Gap of an XYZ ferromagnet at its factorizing field on the honeycomb lattice with a site on every edge

Spins ½ sit on the honeycomb lattice with a site on every edge (each corner site has 3 neighbours; each edge site has 2 neighbours). H sums a term h over the bonds: P + (3/2)Q, where P projects on 3|↑↑⟩ − 5|↓↓⟩ and Q on the singlet. Bound the least nonzero level Δ in the limit of large tori.

All bounds are rounded outwards (lower ones down, upper ones up). The percentage width comes from the printed bounds.

In Pauli matrices, h = 5/8 − (81/136)XX′ − (21/136)YY′ − (1/8)ZZ′ − (2/17)(Z + Z′). The two uniform products of |↑⟩ ± (√15/5)|↓⟩ have zero energy, and overlap by 1/4 per site.

Upper bounds. Call one ground state's spin 0 and the orthogonal spin 1. Then h gives 01 the energy 81/68 and 11 the energy 2/17, with amplitude −21/68 for 01 ↔ 10 and −√15/17 for 01 ↔ 11. Waves of a few flips become orthogonal to both ground states on large tori. One flip spread evenly over all sites costs 12/5 × 15/17 = 36/17. The normalized uniform waves of one flip on corner sites, one flip on edge sites and two on bonds have the matrix [[243/68,−21√6/68,−3√5/17], [−21√6/68,81/34,−√30/17], [−3√5/17,−√30/17,251/68]], whose lowest level gives Δ ≤ 1.90. The best one-flip Bloch wave found gives Δ ≤ 2.02. Bloch waves of all configurations within 1, 2 moves of one flip (11, 29 per cell, 0.04 s) give 1.90, 1.87, and 89.1% of the best one's weight is on single flips. Allowing up to 5 moves gains nothing in the first 3 digits.

Lower bounds come from H² ≥ γH. In H², products of disjoint bonds are ≥ 0, and adjacent ones obey {h,h′} ≥ −c(h + h′), with c set by the worse parity sector of three spins:
on ↓↑↑, ↑↓↑, ↑↑↓, ↓↓↓: h + h′ = [[69,−51,0,−30], [−51,102,−51,0], [0,−51,69,−30], [−30,0,−30,100]]/68, {h,h′} = [[1836,−3519,3501,−3030], [−3519,5202,−3519,3060], [3501,−3519,1836,−3030], [−3030,3060,−3030,5000]]/4624, c = 0.3549 ≤ 0.355
Also h ≤ h² ≤ (3/2)h. So each bond is left with γ = 1 − 3 × 0.355 ≈ −0.065, which proves nothing.

Knabe's argument squares the star of bonds at each site, which counts each adjacent pair once and each h² twice. The star of 3 at corner sites has gap ≥ 0.923 (a root of 578x³ − 4046x² + 8253x − 4626) and the star of 2 at edge sites has gap ≥ 0.866 (a root of 68x² − 239x + 156). Then each bond is left with γ = 0.923 + 0.866 − 3/2, and Δ ≥ 0.289.

A semidefinite program instead splits H² − γH, sharing out its nearby products and each P and Q among clusters so that every cluster's operator is ≥ 0:
clusters added | shapes so far | unknown weights | Δ ≥ | seconds
three connected sites | 2 | 4 | 0.304 | 0.02
a site with its neighbours and all their mutual bonds | 3 | 7 | 0.662 | 0.03
all connected sets of 4 | 4 | 16 | 0.709 | 0.04
all connected sets of 5 | 7 | 42 | 0.757 | 0.1
Without the products of disjoint bonds, the last row would give 0.695.

So 0.757 ≤ Δ ≤ 1.87, a width of 60% of the upper bound.